Raising a lower bound with T1 and T2 operators, a few at a time: one C–As σ bond and one C–H σ bond of the molecule C[AsH]F with its C–As bond stretched to 4.75 Å

The molecule CH₄AsF (SMILES C[AsH]F), with its C–As bond stretched from 1.97 to 4.75 Å. Bond lengths in Å: C–H4 1.09. We keep 4 electrons in 4 atom-centred combinations of RHF/def2-SVP orbitals, and freeze the other 48. They are 1 = sp(C→H4), 2 = s(H4), 3 = p(C→As), 4 = p(As→C).

Let a_p and b_p remove an up and a down electron from orbital p, and E_pq = a_p†a_q + b_p†b_q. Then H = Σ h_pq E_pq + ½ Σ (pq|rs) (E_pq E_rs − δ_qr E_ps) is defined by these rounded integrals, with h_pq = h_qp and (pq|rs) = (qp|rs) = (rs|pq). Any others are set to zero. That can drop small repulsion integrals. With that and the rounding, this H is only a model of the active space. Energies are in millihartree.
h11 = −1612, h22 = −1331, h33 = −1413, h44 = −715, h12 = −428, h13 = −53, h14 = 4, h23 = 38, h34 = −1
(11|11) = 801, (11|22) = 499, (11|33) = 563, (11|44) = 124, (22|22) = 803, (22|33) = 354, (22|44) = 109, (33|33) = 565, (33|44) = 136, (44|44) = 373
(12|12) = 16, (13|13) = 56, (23|23) = 7, (34|34) = 2
(11|12) = 8, (11|13) = 2, (11|34) = −17, (22|12) = 28, (22|13) = −6, (22|23) = −25, (22|24) = −4, (22|34) = −4, (33|12) = −10, (33|13) = 14, (33|14) = −2, (33|23) = 11, (33|34) = −11, (44|13) = 5, (44|23) = 3, (44|34) = −4
(12|23) = −3, (13|14) = −4

E₀ is the lowest energy of this finite-basis H for N↑ = 2 up and N↓ = 2 down electrons. Write u_p = a_p†a_p and d_p = b_p†b_p for the occupations. ⟨H⟩ is linear in the moments, the expectation values of normal-ordered products, which make up the reduced density matrices (RDMs). As H is real, we can take the state to be real, so that a product and its adjoint have the same moment. We also average every state over exchanging up and down, so that ⟨d1⟩ = ⟨u1⟩ and so on. Minimizing ⟨H⟩ over all values of the moments that meet a chosen set of necessary conditions is a semidefinite program, and gives a lower bound (the variational 2-RDM method, or bootstrap).

The N-representability conditions that we impose are:
- Sum rules: ⟨(N↑ − 2)X⟩ = ⟨(N↓ − 2)X⟩ = 0, where X is 1, a_p†a_q or b_p†b_q.
- The square O†O has ⟨O†O⟩ ≥ 0 for every real combination O of the operators in a chosen basis, so that their moment matrix ⟨A†B⟩ is positive semidefinite. It has a block for each way of changing N↑ and N↓, up to exchanging them: a†a (with b†b and 1), a†b, aa, ba, a†a†, a†b†, a and a†. Complete blocks give the P (pair), Q (hole pair) and G (particle–hole) conditions.

For a cubic operator O, the three-body terms cancel in the anticommutator {O†, O} = O†O + OO†, which we take as its square. So ⟨{O†, O}⟩ ≥ 0 is one more condition on the same moments (Erdahl). Cubic operators in the basis get blocks of their own, with entries ⟨{A†, B}⟩. The blocks are a†aa (with b†ba) and b†aa, which if complete give the T2 condition, and aaa and baa, which give T1. As in the T2′ condition, block a†aa can also take linear operators L′ and L″, through ⟨(O + L′)†(O + L′) + (O + L″)(O + L″)†⟩ ≥ 0.

This H is small enough to diagonalize, so we do that first. To make a trial state, we take the main kets of the exact lowest state, and optimize and round their amplitudes. This trial state, which we don't normalize, gives an upper bound. In its kets, pq creates the singlet pair a_p†b_q† + a_q†b_p†, and pp creates a_p†b_p†.
ψ = 200|12 34⟩ + 181|11 34⟩ + 145|22 34⟩ + 38|11 44⟩ + 33|12 44⟩ + 32|12 33⟩ + 29|11 33⟩ − 25|11 24⟩ + 25|22 33⟩ + 19|22 44⟩ + 18|14 22⟩ + 12|13 24⟩ + 5|14 33⟩ − 3|11 23⟩ − 3|33 44⟩ + 2|13 22⟩
Its energy is U ≈ −4022.233, and its correlation energy, counted from the determinant of its most occupied natural orbitals, is 135. The orbitals hold 1.10, 0.91, 0.99 and 1.00 electrons. By the gap we mean U minus the lower bound, and by a gain or loss a rise or fall of the lower bound. We also use E₀ to judge our progress and decide when to stop.

We start with every linear and quadratic operator in the basis. The bound is then −4023.874.

At each step we look for single operators or small groups that would rule out the current minimizer, and shortlist them, mainly by cheap estimates that use ψ. We try each candidate by solving again, and keep the one that raises the bound most per operator. Those that we show or work through are picked afterwards: the winner, and a sample that favours large gains and violations. Choices are made before rounding, and ties or very near ties are broken arbitrarily. Gains, losses and computed bounds follow from the rounded gaps, so a very small gain or loss shows as zero. Moments, matrix entries, weights and other diagnostics are each rounded from unrounded values, so they can disagree in the last digits, or show as zero when small. Numbers are computed in floating point unless they are called proved. Proved bounds are rounded outwards, and the windows between them come from the printed numbers, as do percentages. By the minimizer we mean the optimal moments, taken near their analytic centre if they aren't unique.

The dual solution is a certificate: it writes ⟨H⟩ as the bound plus nonnegative terms, such as weighted squares. A term's slack is its value in ψ, so the slacks add up to the gap and show where the bound, or ψ, falls short. In a tight certificate, an operator's square can therefore have a large weight only if the operator nearly annihilates ψ. A certificate's split into squares isn't unique, so squares that we quote in different places can come from different splits. If a square averages to −v at the minimizer, forcing it up to zero should raise the bound by about kv²/2, where k is its stiffness. A new operator often gains more than that, since it allows other squares too. One extra solve gives the stiffness of every square: 1/k = gᵀ(∇²Φ)⁻¹g, where g is the gradient of that average with respect to the independent moments, and Φ = −μ Σ log det is the interior-point solver's barrier, summed over the blocks and scalar inequalities, at the central path's point with μ = gap/200.

Step 1. The gap is 1.641. We try 22 candidates, and show 8.
Terms with most slack, taking at most one from each block: the square of u3 + d3 + 0.69 a1†a3 − 1.08 + … with weight 35 has 0.37; the square of a1†b1 − 0.82 a1†b2 + 0.7 a3†b4 − 0.61 a4†b3 + … with weight 106 has 0.16.
(a) The minimizer has ⟨a1†b3†b1a3⟩ = −0.025 (−0.017 in ψ; coefficient 112 in ⟨H⟩, counting every term with this moment) and ⟨u3u4⟩ = 0.0002 (0.0007 in ψ). For A = b3†a4a3 and B = b1†a4a1,
⟨{A†, A}⟩ = ⟨u3⟩ + ⟨u3u4⟩ − ⟨u3d3⟩ − ⟨u3d4⟩ = 0.0001
⟨{A†, B}⟩ = −⟨a1†b3†b1a3⟩ = 0.025, ⟨{B†, B}⟩ = ⟨u1⟩ + ⟨u1u4⟩ − ⟨u1d1⟩ − ⟨u1d4⟩ = 0.26
So O = A − 0.1B has ⟨{O†, O}⟩ = −0.0023, against 0.00048 in ψ.
Adding b1†a4a1 and b3†a4a3 would give the enlarged matrix the lowest eigenvalue −0.0022, whose eigenvector's square has stiffness 280000, which suggests a gain of 0.68. They gain 0.812, though neither helps alone.
(b) The minimizer has ⟨u1d4⟩ = 0.291 (0.285 in ψ) and ⟨a1†a3⟩ = 0.0221 (0.0233 in ψ; coefficient −212 in ⟨H⟩). For A = b3†a4a3 and B = b1†a4a3,
⟨{A†, A}⟩ = ⟨u3⟩ + ⟨u3u4⟩ − ⟨u3d3⟩ − ⟨u3d4⟩ = 0.0001
⟨{A†, B}⟩ = ⟨a1†a3⟩ − ⟨d3a1†a3⟩ − ⟨d4a1†a3⟩ = −0.0016, ⟨{B†, B}⟩ = ⟨u1⟩ − ⟨u1d3⟩ − ⟨u1d4⟩ + ⟨u3u4⟩ = 0.0023
So O = A + 0.5B has ⟨{O†, O}⟩ = −0.00093, against 0.00060 in ψ.
Adding b1†a4a3 and b3†a4a3 would give eigenvalue −0.00075 and stiffness 370000, so we expect 0.10. They gain 0.122, though neither helps alone.
(c) The minimizer has ⟨u1d3⟩ = 0.256 (0.262 in ψ) and ⟨a1†b3†b1a3⟩ = −0.025 (−0.017 in ψ; coefficient 112 in ⟨H⟩). For A = b3a2a1 and B = b1a3a2,
⟨{A†, A}⟩ = 1 − ⟨u1⟩ − ⟨u2⟩ − ⟨u3⟩ + ⟨u1u2⟩ + ⟨u1d3⟩ + ⟨u2d3⟩ = 0.0001
⟨{A†, B}⟩ = −⟨a1†b3†b1a3⟩ = 0.025, ⟨{B†, B}⟩ = 1 − ⟨u1⟩ − ⟨u2⟩ − ⟨u3⟩ + ⟨u1d2⟩ + ⟨u1d3⟩ + ⟨u2u3⟩ = 0.26
So O = A − 0.1B has ⟨{O†, O}⟩ = −0.0023, against 0.00048 in ψ.
Adding b3a2a1 and b1a3a2 would give eigenvalue −0.0022 and stiffness 280000, so we expect 0.68. They gain 0.812, though neither helps alone.
Gains from other candidates: b1†a4a1, b2†a4a2 and b3†a4a3 → 0.914; b1†a4a2, b2†a4a1 and b3†a4a3 → 0.131; b2†a4a3 and b3†a4a3 → 0.080; b1a2a1 and b3a2a1 → 0.122; b3a2a1, b1a3a1 and b2a3a2 → 0.131.
We keep b1†a4a1 and b3†a4a3. To see why b3†a4a3 and b1†a4a1 go together, note that b3†a4a3|13 24⟩ = b1†a4a1|12 34⟩. These kets have amplitudes 12 and 200 in ψ, so they cancel in b3†a4a3 − 0.06 b1†a4a1. Its square averages to 0.000083 in ψ, against 0.0011 for b3†a4a3 alone. The new certificate has b1†a4a1 in the square of b3†a4a3 − 0.07 b1†a4a1, with weight 599, and its cross terms with b1†a4a1 supply 79 of the coefficient 112 of ⟨a1†b3†b1a3⟩ in ⟨H⟩.

Step 2. The gap is 0.829. We try 23 candidates, and show 9.
Terms with most slack: the square of u2 + d2 + 0.46 a1†a2 − 1.3 + … with weight 359 has 0.13; the square of a1†b1† + 0.58 a1†b2† + 0.58 a2†b1† − 0.46 a3†b3† + … with weight 74 has 0.10.
The off-diagonal moments that lower the minimizer's energy most, relative to ψ, are ⟨d1a3†a4⟩ = 0.098 (0.093 in ψ; coefficient −68 in ⟨H⟩), ⟨a1†a3⟩ = 0.0245 (0.0233 in ψ; coefficient −212 in ⟨H⟩) and ⟨u1a3†a4⟩ = 0.097 (0.093 in ψ; coefficient −52 in ⟨H⟩).
The minimizer has ⟨u3d3⟩ = 0.0139 (0.0133 in ψ). For A = b3†a4a3, B = b1†a4a1 and C = b3†a4a1,
⟨{A†, A}⟩ = ⟨u3⟩ + ⟨u3u4⟩ − ⟨u3d3⟩ − ⟨u3d4⟩ = 0.001177
⟨{A†, B}⟩ = −⟨a1†b3†b1a3⟩ = 0.01780, ⟨{B†, B}⟩ = ⟨u1⟩ + ⟨u1u4⟩ − ⟨u1d1⟩ − ⟨u1d4⟩ = 0.269
⟨{A†, C}⟩ = ⟨u4a1†a3⟩ − ⟨d3a1†a3⟩ = −0.00213, ⟨{B†, C}⟩ = ⟨a1†a3⟩ − ⟨d1a1†a3⟩ − ⟨d4a1†a3⟩ = −0.0184, ⟨{C†, C}⟩ = ⟨u3⟩ + ⟨u1u4⟩ − ⟨u1d3⟩ − ⟨u3d4⟩ = 0.020
So O = A − 0.06B + 0.05C has ⟨{O†, O}⟩ = −0.000043, against 0.000065 in ψ.
Adding b3†a4a1 would give eigenvalue −0.000045 and stiffness 4300000, so we expect 0.004. It gains 0.011.
Other candidates:
add | lowest eigenvector of the enlarged matrix | eigenvalue −v | eigenvector's square in ψ | k | kv²/2 | gain
b1†a2a1, b1†a3a2, b4†a2a1 | 0.9 b4†a2a1 − 0.5 b1†a2a1 − 0.1 b3†a4a3 − 0.08 b1†a3a2 + … | −0.00075 | 0.00064 | 150000 | 0.042 | 0.102
b1†a3a2 | b3†a4a3 − 0.07 b1†a4a1 + 0.019 b1†a3a2 | −0.000064 | 0.000056 | 39000000 | 0.080 | 0.036
b2†a2a1 | b3†a4a3 + 0.2 b2†a2a1 − 0.07 b1†a4a1 | −0.00010 | 0.000078 | 12000000 | 0.060 | 0.047
b2†a4a2 | 0.7 b3†a4a3 − 0.6 b1†a4a1 − 0.5 b2†a4a2 | −0.0018 | 0.00011 | 15000 | 0.024 | 0.102
b3†a3a1 | b3†a4a3 − 0.07 b1†a4a1 − 0.022 b3†a3a1 | −0.00024 | 0.00018 | 1600000 | 0.046 | 0.080
b3†a3a2, b4†a2a1, b4†a4a2 | 0.8 b4†a2a1 + 0.4 b3†a4a3 − 0.3 b3†a3a2 − 0.3 b4†a4a2 + … | −0.0018 | 0.00035 | 10000 | 0.016 | 0.039
b4†a4a2 | b3†a4a3 − 0.07 b1†a4a1 − 0.009 b4†a4a2 | −0.000044 | 0.000059 | 3300000 | 0.003 | 0.011
b2a3a1, b1a3a2 | 0.7 b1a3a2 − 0.7 b2a3a1 | −0.00032 | 0.000054 | 1000000 | 0.051 | 0.058
We keep b2†a4a2, which takes two electrons from s(H4) and p(As→C) and puts one into s(H4). Note that b1†a4a1|12 34⟩ = −b2†a4a2|12 34⟩ and b1†a4a1|13 24⟩ = b2†a4a2|12 34⟩. In ψ, |12 34⟩ and |13 24⟩ have amplitudes 200 and 12, so they cancel in b1†a4a1 + 0.94 b2†a4a2. Its square averages to 0.0001 in ψ, against 0.27 for b1†a4a1 alone. The new certificate has b2†a4a2 in the square of b1†a4a1 + 0.93 b2†a4a2 − 0.04 b3†a4a3, with weight 237.

Step 3. The gap is 0.727. We try 25 candidates, and show 10.
Slack in each block or other part of the certificate, leaving out any that rounds to zero: a†a 0.29, a†b 0.06, aa 0.02, ba 0.13, a†a† 0.02, a†b† 0.15, b†aa 0.06.
The minimizer has ⟨u3d3⟩ = 0.0141 (0.0133 in ψ). For A = b3†a4a3, B = b1†a4a1 and C = b4†a4a2,
⟨{A†, A}⟩ = ⟨u3⟩ + ⟨u3u4⟩ − ⟨u3d3⟩ − ⟨u3d4⟩ = 0.001213
⟨{A†, B}⟩ = −⟨a1†b3†b1a3⟩ = 0.01812, ⟨{B†, B}⟩ = ⟨u1⟩ + ⟨u1u4⟩ − ⟨u1d1⟩ − ⟨u1d4⟩ = 0.271
⟨{A†, C}⟩ = −⟨a2†b3†b4a3⟩ = 0.0047, ⟨{B†, C}⟩ = −⟨a1†b2†b1a4⟩ = −0.004, ⟨{C†, C}⟩ = ⟨u4⟩ + ⟨u2u4⟩ − ⟨u2d4⟩ − ⟨u4d4⟩ = 0.50
So O = A − 0.07B − 0.01C has ⟨{O†, O}⟩ = −0.000046, against 0.000073 in ψ.
Adding b4†a4a2 would give eigenvalue −0.000054 and stiffness 2500000, so we expect 0.004. It gains 0.010.
Other candidates:
add | eigenvector | −v | in ψ | k | kv²/2 | gain
b1†a3a2 | 0.7 b3†a4a3 − 0.5 b1†a4a1 − 0.4 b2†a4a2 + 0.024 b1†a3a2 | −0.00010 | 0.000086 | 19000000 | 0.10 | 0.048
b1†a4a2, b2†a4a1 | 0.6 b1†a4a1 + 0.5 b1†a4a2 + 0.5 b2†a4a1 + 0.5 b2†a4a2 + … | −0.0021 | 0.00011 | 5700 | 0.013 | 0.012
b2†a2a1 | 0.8 b3†a4a3 − 0.4 b1†a4a1 − 0.3 b2†a4a2 + 0.2 b2†a2a1 | −0.00016 | 0.00013 | 2000000 | 0.026 | 0.051
b3†a3a1 | 0.7 b3†a4a3 − 0.5 b1†a4a1 − 0.4 b2†a4a2 − 0.03 b3†a3a1 | −0.00048 | 0.00036 | 430000 | 0.050 | 0.101
b3†a4a2 | 0.8 b3†a4a3 − 0.4 b1†a4a1 − 0.3 b2†a4a2 − 0.2 b3†a4a2 | −0.00047 | 0.00032 | 390000 | 0.043 | 0.093
b4†a4a1 | 0.9 b3†a4a3 − 0.4 b1†a4a1 − 0.3 b2†a4a2 + 0.03 b4†a4a1 | −0.00055 | 0.00043 | 240000 | 0.036 | 0.094
b4†a3a2 | 0.8 b3†a4a3 − 0.4 b1†a4a1 − 0.4 b2†a4a2 + 0.1 b4†a3a2 | −0.00033 | 0.00020 | 390000 | 0.021 | 0.058
b4†a4a3 | 0.7 b1†a4a1 + 0.6 b2†a4a2 − 0.4 b3†a4a3 + 0.2 b4†a4a3 | −0.00014 | 0.000085 | 610000 | 0.006 | 0.017
b4a4a1, b4a3a2 | b4a4a1 − 0.2 b4a3a2 | −0.00029 | 0.00064 | 97000 | 0.004 | 0.004
We keep b3†a3a1, which takes two electrons from sp(C→H4) and p(C→As) and puts one into p(C→As).

Step 4. The gap is 0.626. We try 25 candidates, and show 7.
The minimizer has ⟨u3d3⟩ = 0.0141 (0.0133 in ψ) and ⟨a1†b3†b1a3⟩ = −0.0185 (−0.0168 in ψ; coefficient 112 in ⟨H⟩). For A = b3†a4a3, B = b1†a4a1, C = b1†a3a2 and D = b3†a3a1,
⟨{A†, A}⟩ = ⟨u3⟩ + ⟨u3u4⟩ − ⟨u3d3⟩ − ⟨u3d4⟩ = 0.001324
⟨{A†, B}⟩ = −⟨a1†b3†b1a3⟩ = 0.01854, ⟨{B†, B}⟩ = ⟨u1⟩ + ⟨u1u4⟩ − ⟨u1d1⟩ − ⟨u1d4⟩ = 0.2704
⟨{A†, C}⟩ = ⟨a1†b4†b2a3⟩ = 0.00289, ⟨{B†, C}⟩ = ⟨a1†a4†a3a2⟩ = 0.089, ⟨{C†, C}⟩ = ⟨u1⟩ − ⟨u1d2⟩ − ⟨u1d3⟩ + ⟨u2u3⟩ = 0.211
⟨{A†, D}⟩ = −⟨u3a1†a4⟩ + ⟨d3a1†a4⟩ = 0.0048, ⟨{B†, D}⟩ = −⟨a1†b3†b4a3⟩ = −0.005, ⟨{C†, D}⟩ = −⟨a1†b1†b3a2⟩ = −0.015, ⟨{D†, D}⟩ = ⟨u3⟩ + ⟨u1u3⟩ − ⟨u1d3⟩ − ⟨u3d3⟩ = 0.50
So O = A − 0.07B + 0.02C − 0.01D has ⟨{O†, O}⟩ = −0.000043, against 0.000041 in ψ.
Adding b1†a3a2 would give eigenvalue −0.000091 and stiffness 19000000, so we expect 0.079. It gains 0.043.
Other candidates:
add | eigenvector | −v | in ψ | k | kv²/2 | gain
b1†a4a2, b2†a4a1 | 0.6 b1†a4a1 + 0.5 b1†a4a2 + 0.5 b2†a4a1 + 0.4 b2†a4a2 + … | −0.0028 | 0.00011 | 5600 | 0.022 | 0.022
b1†a4a2, b2†a4a1, b4†a4a1 | 0.5 b1†a4a1 + 0.5 b1†a4a2 + 0.5 b2†a4a1 + 0.4 b2†a4a2 + … | −0.0031 | 0.00005 | 5900 | 0.028 | 0.036
b1†a4a3 | 0.7 b3†a4a3 + 0.5 b1†a4a3 − 0.4 b1†a4a1 − 0.3 b2†a4a2 + … | −0.00048 | 0.00037 | 280000 | 0.032 | 0.060
b3†a4a1 | 0.8 b3†a4a3 − 0.4 b1†a4a1 − 0.4 b2†a4a2 + 0.1 b3†a4a1 + … | −0.00031 | 0.00018 | 530000 | 0.025 | 0.061
b3†a3a2 | 0.6 b1†a4a1 − 0.6 b3†a4a3 + 0.5 b2†a4a2 − 0.015 b3†a3a2 + … | −0.00010 | 0.000084 | 1900000 | 0.010 | 0.023
b1a2a1, b3a2a1 | 0.8 b3a2a1 + 0.6 b1a2a1 | −0.00013 | 0.00051 | 250000 | 0.002 | 0.002
We keep b3†a4a1, which takes two electrons from sp(C→H4) and p(As→C) and puts one into p(C→As).

Step 5. The gap is 0.565. We try 24 candidates.
Terms with most slack: the square of u2 + d2 + 0.47 a1†a2 − 1.43 + … with weight 480 has 0.10; the square of a3†b3† − 0.35 a4†b4† − 0.28 a1†b1† − 0.28 a2†b2† + … with weight 127 has 0.07.
As a check, we then solve for each operator not yet in block b†aa, with these gains: b1†a2a1 → 0.002; b1†a3a1 → 0.001; b1†a3a2 → 0.032; b1†a4a2 → 0.004; b1†a4a3 → 0.056; b2†a2a1 → 0.008; b2†a3a1 → 0.023; b2†a4a1 → 0.014; b2†a3a2 → 0.001; b2†a4a3 → 0.002; b3†a2a1 → 0.012; b3†a3a2 → 0.017; b3†a4a2 → 0.003; b4†a2a1 → 0.016; b4†a3a1 → 0.018; b4†a4a1 → 0.003; b4†a3a2 → 0.015; b4†a4a2 → 0.011; b4†a4a3 → 0.069.
The best of these is also the best of our candidates. We keep b4†a4a3, which takes two electrons from p(C→As) and p(As→C) and puts one into p(As→C).

Step 6. The gap is 0.496. We try 24 candidates, and show 9.
The minimizer has ⟨a1†b3†b4a3⟩ = 0.008 (0.003 in ψ; coefficient 0 in ⟨H⟩) and ⟨a1†b4†b3a2⟩ = 0.091 (0.086 in ψ; coefficient 0 in ⟨H⟩). For A = b1†a4a1, B = b2†a4a2, C = b4†a3a2 and D = b3†a3a1,
⟨{A†, A}⟩ = ⟨u1⟩ + ⟨u1u4⟩ − ⟨u1d1⟩ − ⟨u1d4⟩ = 0.27161
⟨{A†, B}⟩ = −⟨a1†b2†b1a2⟩ = −0.28875, ⟨{B†, B}⟩ = ⟨u2⟩ + ⟨u2u4⟩ − ⟨u2d2⟩ − ⟨u2d4⟩ = 0.30715
⟨{A†, C}⟩ = 0, ⟨{B†, C}⟩ = −⟨a2†b3†b4a4⟩ = 0.00097, ⟨{C†, C}⟩ = ⟨u4⟩ + ⟨u2u3⟩ − ⟨u2d4⟩ − ⟨u3d4⟩ = 0.01692
⟨{A†, D}⟩ = −⟨a1†b3†b4a3⟩ = −0.0082, ⟨{B†, D}⟩ = 0, ⟨{C†, D}⟩ = −⟨a1†b4†b3a2⟩ = −0.0908, ⟨{D†, D}⟩ = ⟨u3⟩ + ⟨u1u3⟩ − ⟨u1d3⟩ − ⟨u3d3⟩ = 0.499
So O = A + 0.94B + 0.9C + 0.18D has ⟨{O†, O}⟩ = −0.00070, against 0.00087 in ψ.
Adding b4†a3a2 would give eigenvalue −0.00054 and stiffness 39000, so we expect 0.006. It gains 0.015.
Other candidates:
add | eigenvector | −v | in ψ | k | kv²/2 | gain
b1†a3a2 | 0.7 b3†a4a3 − 0.5 b1†a4a1 − 0.4 b2†a4a2 + 0.018 b1†a3a2 + … | −0.000060 | 0.000039 | 28000000 | 0.050 | 0.032
b1†a4a2, b1†a4a3 | 0.8 b1†a4a3 + 0.4 b3†a4a3 − 0.3 b1†a4a1 − 0.3 b2†a4a2 + … | −0.0012 | 0.00018 | 150000 | 0.11 | 0.118
b1†a4a2, b2†a4a1 | 0.5 b1†a4a1 + 0.5 b1†a4a2 + 0.5 b2†a4a1 + 0.4 b2†a4a2 + … | −0.0028 | 0.00008 | 5200 | 0.020 | 0.018
b1†a4a3 | 0.6 b3†a4a3 + 0.5 b1†a4a3 − 0.4 b1†a4a1 − 0.4 b2†a4a2 + … | −0.00053 | 0.00037 | 260000 | 0.037 | 0.061
b2†a3a2 | 0.9 b4†a4a3 + 0.3 b3†a4a1 + 0.2 b3†a4a3 + 0.06 b2†a3a2 + … | −0.00013 | 0.00034 | 56000 | <0.001 | 0.002
b3†a4a2 | 0.6 b3†a4a3 + 0.5 b2†a4a2 + 0.5 b1†a4a1 − 0.3 b3†a4a2 + … | −0.00017 | 0.00019 | 160000 | 0.002 | 0.005
b4†a3a1 | 0.7 b3†a4a3 − 0.4 b1†a4a1 + 0.4 b4†a3a1 − 0.4 b2†a4a2 + … | −0.00027 | 0.00027 | 48000 | 0.002 | 0.003
b1a4a1, b4a4a3 | b4a4a3 − 0.04 b1a4a1 | −0.00011 | 0.00021 | 640000 | 0.004 | 0.004
We keep b1†a4a3, which takes two electrons from p(C→As) and p(As→C) and puts one into sp(C→H4).

Step 7. The gap is 0.435. We try 23 candidates, and show 8.
Slack by part: a†a 0.175, a†b 0.011, aa 0.006, ba 0.029, a†a† 0.006, a†b† 0.148, b†aa 0.060.
add | eigenvector | −v | in ψ | k | kv²/2 | gain
b1†a3a1 | 0.9 b4†a4a3 + 0.4 b1†a4a3 + 0.2 b3†a4a1 − 0.06 b1†a3a1 + … | −0.00052 | 0.00015 | 55000 | 0.007 | 0.009
b1†a4a2 | 0.9 b1†a4a3 − 0.2 b2†a4a2 − 0.2 b1†a4a1 − 0.08 b1†a4a2 + … | −0.00033 | 0.00015 | 550000 | 0.030 | 0.057
b2†a3a1 | 0.8 b3†a4a3 − 0.4 b1†a4a1 − 0.4 b2†a4a2 − 0.016 b2†a3a1 + … | −0.000038 | 0.000031 | 18000000 | 0.013 | 0.017
b2†a4a1 | b1†a4a3 + 0.2 b4†a4a3 + 0.08 b2†a4a1 + 0.08 b1†a4a1 + … | −0.00033 | 0.00013 | 560000 | 0.030 | 0.076
b3†a3a2 | 0.7 b3†a4a1 + 0.5 b1†a4a3 + 0.3 b3†a4a3 − 0.2 b3†a3a2 + … | −0.0011 | 0.00039 | 47000 | 0.028 | 0.026
b4†a3a1 | 0.5 b3†a4a3 + 0.5 b4†a3a1 + 0.4 b3†a4a1 + 0.4 b1†a4a3 + … | −0.00052 | 0.00023 | 55000 | 0.007 | 0.005
b4†a4a1 | 0.7 b3†a4a3 + 0.4 b4†a4a1 + 0.3 b1†a4a1 + 0.3 b2†a4a2 + … | −0.0019 | 0.00026 | 5500 | 0.010 | 0.014
b4a4a1, b4a3a2 | b4a4a1 − 0.2 b4a3a2 | −0.00016 | 0.00061 | 41000 | 0.001 | 0.000
We keep b2†a4a1, which takes two electrons from sp(C→H4) and p(As→C) and puts one into s(H4).

Step 8. The gap is 0.359. We try 22 candidates, and show 8.
Terms with most slack: the square of a3†b3† − 0.13 a4†b4† + 0.1 a1†b3† + 0.1 a3†b1† + … with weight 208 has 0.09; the square of u2 + d2 + 0.46 a1†a2 − 1.07 + … with weight 482 has 0.08; the square of b1†a4a3 + 0.79 b3†a4a3 − 0.72 b1†a4a1 − 0.7 b2†a4a2 + … with weight 210 has 0.06.
add | eigenvector | −v | in ψ | k | kv²/2 | gain
b1†a2a1 | 0.9 b1†a4a3 + 0.3 b1†a2a1 + 0.2 b1†a4a1 + 0.2 b4†a4a3 + … | −0.000093 | 0.000089 | 310000 | 0.001 | 0.004
b1†a4a2 | 0.5 b1†a4a1 + 0.5 b1†a4a2 + 0.4 b2†a4a1 − 0.4 b3†a4a3 + … | −0.0011 | 0.00007 | 9500 | 0.006 | 0.007
b2†a3a2 | 0.9 b4†a4a3 + 0.3 b3†a4a1 − 0.3 b1†a4a3 + 0.06 b2†a3a2 + … | −0.00025 | 0.000085 | 70000 | 0.002 | 0.006
b2†a4a3 | 0.7 b2†a4a3 + 0.6 b1†a4a3 + 0.2 b1†a4a1 + 0.2 b2†a4a2 + … | −0.00035 | 0.000066 | 560000 | 0.034 | 0.061
b3†a2a1 | 0.6 b3†a2a1 + 0.5 b1†a4a3 + 0.4 b3†a4a3 + 0.3 b1†a4a1 + … | −0.00015 | 0.00011 | 87000 | 0.001 | 0.010
b3†a4a2 | 0.6 b3†a4a2 − 0.5 b1†a4a3 − 0.5 b1†a4a1 − 0.4 b2†a4a2 + … | −0.00034 | 0.00025 | 170000 | 0.010 | 0.034
b4†a4a1 | 0.6 b3†a4a3 + 0.4 b4†a4a1 + 0.4 b3†a3a1 + 0.3 b1†a4a1 + … | −0.0021 | 0.00027 | 4900 | 0.011 | 0.015
b4a3a1, b3a4a1, b4a4a3 | 0.8 b4a4a3 − 0.4 b3a4a1 + 0.4 b4a3a1 | −0.0013 | 0.00036 | 7000 | 0.006 | 0.005
We keep b2†a4a3, which takes two electrons from p(C→As) and p(As→C) and puts one into s(H4).

Step 9. The gap is 0.298. We try 23 candidates, and show 6.
Slack by part: a†a 0.197, a†b 0.006, aa 0.002, ba 0.007, a†a† 0.002, a†b† 0.020, b†aa 0.064.
add | eigenvector | −v | in ψ | k | kv²/2 | gain
b1†a3a1 | 0.8 b4†a4a3 − 0.4 b1†a4a3 − 0.4 b2†a4a3 − 0.06 b1†a3a1 + … | −0.00033 | 0.000073 | 99000 | 0.005 | 0.019
b1†a3a2 | 0.7 b3†a4a3 − 0.5 b1†a4a3 − 0.4 b1†a4a1 + 0.02 b1†a3a2 + … | −0.000068 | 0.000018 | 12000000 | 0.028 | 0.034
b2†a3a1 | 0.7 b3†a4a3 − 0.5 b1†a4a3 − 0.4 b1†a4a1 − 0.018 b2†a3a1 + … | −0.000053 | 0.000014 | 13000000 | 0.018 | 0.023
b3†a3a2 | 0.9 b3†a4a1 − 0.3 b4†a4a3 + 0.2 b3†a4a3 − 0.2 b3†a3a2 + … | −0.0010 | 0.00031 | 42000 | 0.021 | 0.022
b3†a4a2 | 0.6 b3†a4a2 − 0.5 b1†a4a1 − 0.4 b2†a4a2 + 0.4 b3†a4a3 + … | −0.00053 | 0.00032 | 160000 | 0.022 | 0.036
b3a2a1, b2a3a1, b4a3a2 | b3a2a1 − 0.06 b2a3a1 + 0.013 b4a3a2 | −0.000049 | 0.000076 | 3800000 | 0.005 | 0.005
We keep b3†a4a2, which takes two electrons from s(H4) and p(As→C) and puts one into p(C→As). The new certificate has b3†a4a2 in the square of b1†a4a1 + 0.87 b2†a4a2 + 0.85 b1†a4a3 − 0.33 b3†a4a2 − 0.09 b3†a4a1 + …, with weight 109, and its cross terms with b3†a4a2 supply −6.9 of the coefficient −40 of ⟨d3a1†a2⟩ in ⟨H⟩.

Step 10. The gap is 0.262. We try 22 candidates, and show 9.
add | eigenvector | −v | in ψ | k | kv²/2 | gain
b1†b3a4, b2†b3a4, b2†b4a4 | b2†b4a4 + 0.2 b1†b3a4 − 0.03 b2†b3a4 | −0.00045 | 0.00032 | 67000 | 0.007 | 0.005
b1†a2a1 | 0.7 b1†a4a3 + 0.5 b1†a4a1 + 0.4 b1†a2a1 + 0.4 b2†a4a2 + … | −0.00022 | 0.00012 | 110000 | 0.003 | 0.006
b1†a3a1 | 0.6 b4†a4a3 − 0.5 b1†a4a3 − 0.5 b2†a4a3 − 0.06 b1†a3a1 + … | −0.00027 | 0.00014 | 110000 | 0.004 | 0.022
b1†a3a2 | 0.7 b3†a4a3 − 0.6 b1†a4a3 − 0.3 b1†a4a1 + 0.02 b1†a3a2 + … | −0.000073 | 0.000022 | 9500000 | 0.025 | 0.034
b1†a4a2 | 0.7 b3†a4a3 − 0.5 b1†a4a2 − 0.4 b2†a4a1 + 0.2 b2†a4a2 + … | −0.00090 | 0.000038 | 11000 | 0.004 | 0.014
b1†a4a2, b4†a4a1 | 0.6 b3†a4a3 − 0.4 b2†a4a1 − 0.4 b1†a4a2 + 0.3 b4†a4a1 + … | −0.0018 | 0.00004 | 11000 | 0.018 | 0.032
b3†a3a2 | 0.8 b3†a4a1 + 0.3 b3†a4a3 − 0.3 b4†a4a3 − 0.2 b3†a3a2 + … | −0.0010 | 0.00032 | 34000 | 0.017 | 0.027
b4†a3a2 | 0.9 b4†a3a2 + 0.2 b1†a4a1 + 0.2 b2†a4a2 − 0.2 b2†a4a3 + … | −0.00071 | 0.00023 | 56000 | 0.014 | 0.037
b4†a4a2 | 0.9 b3†a4a1 − 0.2 b2†a4a2 + 0.2 b1†a4a3 + 0.2 b4†a4a2 + … | −0.00078 | 0.00038 | 53000 | 0.016 | 0.019
We keep b4†a3a2, which takes two electrons from s(H4) and p(C→As) and puts one into p(As→C).

Step 11. The gap is 0.225. We try 22 candidates, and show 9.
Terms with most slack: the square of u2 + d2 + 0.47 a1†a2 − 0.91 + … with weight 295 has 0.07; the square of b3†a4a3 − 0.48 b1†a4a1 + 0.43 b1†a4a3 − 0.42 b2†a4a2 + … with weight 428 has 0.05.
add | eigenvector | −v | in ψ | k | kv²/2 | gain
b1†a3a2 | 0.6 b1†a4a3 − 0.5 b3†a4a3 + 0.4 b1†a4a1 − 0.023 b1†a3a2 + … | −0.000091 | 0.000036 | 7200000 | 0.030 | 0.038
b1†a4a2 | 0.5 b1†a4a2 + 0.5 b1†a4a1 − 0.4 b3†a4a3 + 0.4 b2†a4a1 + … | −0.00080 | 0.000034 | 11000 | 0.004 | 0.016
b1†a4a2, b4†a4a1 | 0.5 b1†a4a2 + 0.5 b2†a4a1 − 0.3 b4†a4a1 − 0.3 b3†a4a3 + … | −0.0015 | 0.00007 | 16000 | 0.018 | 0.041
b3†a2a1 | 0.7 b3†a2a1 + 0.6 b3†a4a3 + 0.3 b3†a4a1 − 0.2 b4†a3a2 + … | −0.00041 | 0.000026 | 41000 | 0.003 | 0.004
b3†a3a2 | 0.7 b3†a4a1 + 0.5 b3†a4a3 + 0.3 b4†a3a2 − 0.1 b3†a3a2 + … | −0.00062 | 0.00021 | 65000 | 0.012 | 0.024
b3†a3a2, b4†a4a2 | 0.7 b3†a4a3 − 0.4 b3†a3a2 − 0.4 b4†a4a2 + 0.3 b2†a4a2 + … | −0.0020 | 0.00015 | 8200 | 0.016 | 0.035
b4†a2a1 | 0.8 b4†a2a1 + 0.4 b4†a4a3 − 0.2 b1†a4a3 − 0.1 b4†a3a2 + … | −0.00031 | 0.00021 | 57000 | 0.003 | 0.017
b4†a3a1 | 0.6 b3†a4a1 + 0.5 b4†a3a1 − 0.4 b4†a3a2 + 0.4 b2†a4a3 + … | −0.00027 | 0.00017 | 130000 | 0.005 | 0.010
b4a3a2, b3a4a2, b4a4a3 | 0.9 b4a4a3 − 0.4 b4a3a2 + 0.3 b3a4a2 | −0.0012 | 0.00042 | 14000 | 0.010 | 0.008
We keep b1†a3a2, which takes two electrons from s(H4) and p(C→As) and puts one into sp(C→H4).

Step 12. The gap is 0.187. We try 19 candidates, and show 8.
(a) For A = b1†a4a1, B = b2†a4a2, C = b1†a4a2 and D = b2†a4a1,
⟨{A†, A}⟩ = ⟨u1⟩ + ⟨u1u4⟩ − ⟨u1d1⟩ − ⟨u1d4⟩ = 0.27232
⟨{A†, B}⟩ = −⟨a1†b2†b1a2⟩ = −0.28869, ⟨{B†, B}⟩ = ⟨u2⟩ + ⟨u2u4⟩ − ⟨u2d2⟩ − ⟨u2d4⟩ = 0.30615
⟨{A†, C}⟩ = −⟨d1a1†a2⟩ + ⟨u4a1†a2⟩ = −0.02716, ⟨{B†, C}⟩ = ⟨a1†a2⟩ − ⟨d2a1†a2⟩ − ⟨d4a1†a2⟩ = 0.02843, ⟨{C†, C}⟩ = ⟨u1⟩ − ⟨u1d2⟩ − ⟨u1d4⟩ + ⟨u2u4⟩ = 0.20473
⟨{A†, D}⟩ = ⟨a1†a2⟩ − ⟨d1a1†a2⟩ − ⟨d4a1†a2⟩ = −0.02742, ⟨{B†, D}⟩ = ⟨u4a1†a2⟩ − ⟨d2a1†a2⟩ = 0.02869, ⟨{C†, D}⟩ = −⟨a1†b1†b2a2⟩ = −0.20071, ⟨{D†, D}⟩ = ⟨u2⟩ + ⟨u1u4⟩ − ⟨u1d2⟩ − ⟨u2d4⟩ = 0.20858
So O = A + 0.85B + 0.5C + 0.5D has ⟨{O†, O}⟩ = −0.00032, against 0.00012 in ψ.
Adding b1†a4a2 would give eigenvalue −0.00041 and stiffness 25000, so we expect 0.002. It gains 0.027.
(b) The minimizer has ⟨u3a2†a4⟩ = −0.0014 (0.0007 in ψ; coefficient 0 in ⟨H⟩) and ⟨d3a2†a4⟩ = −0.0021 (−0.0028 in ψ; coefficient 0 in ⟨H⟩). For A = b3†a4a3, B = b3†a3a2 and C = b4†a4a2,
⟨{A†, A}⟩ = ⟨u3⟩ + ⟨u3u4⟩ − ⟨u3d3⟩ − ⟨u3d4⟩ = 0.00108
⟨{A†, B}⟩ = −⟨u3a2†a4⟩ + ⟨d3a2†a4⟩ = −0.00070, ⟨{B†, B}⟩ = ⟨u3⟩ + ⟨u2u3⟩ − ⟨u2d3⟩ − ⟨u3d3⟩ = 0.4647
⟨{A†, C}⟩ = −⟨a2†b3†b4a3⟩ = 0.00329, ⟨{B†, C}⟩ = −⟨a3†b4†b3a4⟩ = −0.4804, ⟨{C†, C}⟩ = ⟨u4⟩ + ⟨u2u4⟩ − ⟨u2d4⟩ − ⟨u4d4⟩ = 0.4998
So O = A − 0.6B − 0.6C has ⟨{O†, O}⟩ = −0.00070, against 0.0020 in ψ.
Adding b3†a3a2 and b4†a4a2 would give eigenvalue −0.0020 and stiffness 6700, so we expect 0.013. They gain 0.031, and separately they gain 0.024 and 0.021.
Gains from other candidates: b2†a2a1 → 0.010; b2†a3a2 → 0.015; b3†a3a2 → 0.024; b4†a2a1 and b4†a4a1 → 0.024; b4†a4a2 → 0.021; b4a3a2, b3a4a2 and b4a4a3 → 0.005.
We keep b1†a4a2, which takes two electrons from s(H4) and p(As→C) and puts one into sp(C→H4).

Step 13. The gap is 0.160. We try 17 candidates, and show 7.
Terms with most slack: the square of u2 + d2 + 0.47 a1†a2 − 1.22 + … with weight 364 has 0.055; the square of b1†a4a3 + 0.69 b3†a4a3 − 0.37 b1†a4a1 − 0.37 b2†a4a2 + … with weight 370 has 0.026; the square of a3†b3† + 0.68 a4†b4† + 0.19 a1†b3† + 0.19 a3†b1† + … with weight 69 has 0.017.
add | eigenvector | −v | in ψ | k | kv²/2 | gain
b2†a3a1 | 0.5 b1†a4a1 + 0.4 b2†a4a2 + 0.4 b2†a4a1 − 0.2 b2†a3a1 + … | −0.00022 | 0.000071 | 130000 | 0.003 | 0.008
b3†a3a2 | 0.7 b3†a4a1 + 0.3 b4†a3a2 + 0.3 b3†a4a2 − 0.1 b3†a3a2 + … | −0.00037 | 0.00018 | 95000 | 0.007 | 0.019
b4†a2a1 | 0.8 b4†a2a1 + 0.5 b4†a4a3 − 0.3 b4†a3a2 + 0.1 b3†a4a1 + … | −0.00030 | 0.00016 | 41000 | 0.002 | 0.004
b4†a2a1, b4†a4a1 | 0.6 b4†a2a1 − 0.5 b4†a4a1 − 0.4 b3†a3a1 + 0.3 b2†a4a1 + … | −0.0016 | 0.00011 | 7900 | 0.010 | 0.014
b4†a4a1 | 0.5 b4†a4a1 − 0.5 b2†a4a1 − 0.5 b1†a4a2 + 0.4 b3†a3a1 + … | −0.0010 | 0.00006 | 22000 | 0.011 | 0.011
b4†a4a2 | 0.6 b3†a4a1 + 0.4 b4†a3a2 + 0.4 b3†a4a2 + 0.1 b4†a4a2 + … | −0.00030 | 0.00017 | 140000 | 0.006 | 0.015
b4a3a2, b3a4a2, b4a4a3 | 0.8 b4a4a3 − 0.4 b4a3a2 + 0.4 b3a4a2 | −0.00075 | 0.00046 | 12000 | 0.003 | 0.003
We keep b3†a3a2, which takes two electrons from s(H4) and p(C→As) and puts one into p(C→As). Note that b3†a4a1|11 44⟩ = b3†a3a2|12 34⟩. These kets have amplitudes 38 and 200 in ψ, so they cancel in b3†a4a1 − 0.19 b3†a3a2. Its square averages to 0.0028 in ψ, against 0.018 for b3†a4a1 alone.

Step 14. The gap is 0.141. We try 18 candidates, and show 7.
(a) The minimizer has ⟨a1†a2†a4a3⟩ = −0.0007 (−0.0001 in ψ; coefficient 0 in ⟨H⟩) and ⟨d4a2†a4⟩ = −0.0074 (−0.0058 in ψ; coefficient 0 in ⟨H⟩). For A = b4a4a3, B = b4a2a1 and C = b4a4a1,
⟨{A†, A}⟩ = 1 − ⟨u3⟩ − 2⟨u4⟩ + ⟨u3u4⟩ + ⟨u3d4⟩ + ⟨u4d4⟩ = 0.000213
⟨{A†, B}⟩ = ⟨a1†a2†a4a3⟩ = −0.000651, ⟨{B†, B}⟩ = 1 − ⟨u1⟩ − ⟨u2⟩ − ⟨u4⟩ + ⟨u1u2⟩ + ⟨u1d4⟩ + ⟨u2d4⟩ = 0.00450
⟨{A†, C}⟩ = −⟨a1†a3⟩ + ⟨u4a1†a3⟩ + ⟨d4a1†a3⟩ = −0.00019, ⟨{B†, C}⟩ = −⟨a2†a4⟩ + ⟨u1a2†a4⟩ + ⟨d4a2†a4⟩ = −0.00646, ⟨{C†, C}⟩ = 1 − ⟨u1⟩ − 2⟨u4⟩ + ⟨u1u4⟩ + ⟨u1d4⟩ + ⟨u4d4⟩ = 0.0161
So O = A + 0.4B + 0.2C has ⟨{O†, O}⟩ = −0.000053, against 0.00015 in ψ.
Adding b4a2a1, b4a4a1 and b4a4a3 would give eigenvalue −0.000058 and stiffness 38000, so we expect less than 0.001. They gain 0.000.
(b) The minimizer has ⟨a1†b1†b3a3⟩ = −0.00064 (−0.00043 in ψ; coefficient 112 in ⟨H⟩). For A = b1†a4a3, B = b4†a3a1, C = b3†a4a1 and D = b1†a4a2,
⟨{A†, A}⟩ = ⟨u1⟩ − ⟨u1d3⟩ − ⟨u1d4⟩ + ⟨u3u4⟩ = 0.00246
⟨{A†, B}⟩ = ⟨a1†b1†b4a4⟩ = −0.000447, ⟨{B†, B}⟩ = ⟨u4⟩ + ⟨u1u3⟩ − ⟨u1d4⟩ − ⟨u3d4⟩ = 0.01236
⟨{A†, C}⟩ = −⟨a1†b1†b3a3⟩ = 0.000642, ⟨{B†, C}⟩ = −⟨a3†b3†b4a4⟩ = −0.013903, ⟨{C†, C}⟩ = ⟨u3⟩ + ⟨u1u4⟩ − ⟨u1d3⟩ − ⟨u3d4⟩ = 0.01831
⟨{A†, D}⟩ = −⟨d1a2†a3⟩ + ⟨u4a2†a3⟩ = 0.01753, ⟨{B†, D}⟩ = 0, ⟨{C†, D}⟩ = −⟨a1†b1†b3a2⟩ = −0.01428, ⟨{D†, D}⟩ = ⟨u1⟩ − ⟨u1d2⟩ − ⟨u1d4⟩ + ⟨u2u4⟩ = 0.2049
So O = A − 0.8B − 0.75C − 0.14D has ⟨{O†, O}⟩ = −0.00015, against 0.000094 in ψ.
Adding b4†a3a1 would give eigenvalue −0.00017 and stiffness 1000000, so we expect 0.014. It gains 0.020.
Gains from other candidates: b1†a2a1 → 0.010; b1†a3a1 → 0.007; b1†a3a1 and b2†a3a2 → 0.016; b4†a4a1 → 0.008; b4†a4a2 → 0.006.
We keep b4†a3a1, which takes two electrons from sp(C→H4) and p(C→As) and puts one into p(As→C). The new certificate has b4†a3a1 in the square of b3†a4a1 + 0.98 b2†a4a3 + 0.71 b4†a3a1 − 0.37 b1†a4a3 + …, with weight 124.

With 15 operators added, the bound is −4022.354 and the gap is 0.121. We stop here, because little is left to gain in this way.

To judge what completing one block would gain, we can add up kv²/2 over the negative eigenvectors that it would have at the last minimizer:
block | lowest eigenvalue | Σ kv²/2 | gain
a†aa | −0.0014 | 0.034 | 0.092
b†aa | −0.00075 | 0.010 | 0.053
aaa | 0 | 0 | 0.000
baa | −0.00075 | 0.010 | 0.053
Completing every cubic block would leave a gap of 0.029.

The sum-of-squares certificate for the conditions that we chose, rounded to rational numbers and verified in exact arithmetic, proves E₀ ≥ −4022.354. These are some of its main squares:
weight | operator | slack
597 | u2 + 0.86 d2 + 0.48 a1†a2 − 1.43 + … | 0.039
172 | b2a2 + 0.7 b1a1 − 0.7 b2a1 − 0.7 b1a2 + … | 0.002
158 | d2 + 0.54 b1†b2 − 0.48 b2†b1 − 0.77 + … | 0.005
570 | b1†a4a3 + 0.36 b2†a4a3 − 0.19 b4†a3a2 − 0.18 b3†a4a2 + … | 0.010
301 | b1†a4a1 + 0.93 b2†a4a2 + 0.2 b4†a3a2 + 0.06 b2†a4a3 + … | 0.005
171 | b2†a4a3 + 0.84 b3†a4a1 + 0.56 b4†a3a1 + 0.14 b3†a4a2 + … | 0.003
The operator d2 − 0.9 b2†b1 takes an electron from the antibonding combination of s(H4) and sp(C→H4), φ2 − 0.9φ1 (where φ_p is orbital p), which holds only 0.012 down electrons. So its square averages to only 0.019 in ψ, against 0.45 for d2 alone.

With the trial state, we have proved −4022.354 ≤ E₀ ≤ −4022.232, a window of 0.122, or 0.090% of ψ's correlation energy. Our earlier diagonalization gave E₀ ≈ −4022.262, so the lower bound is off by 0.092 and the upper by 0.030.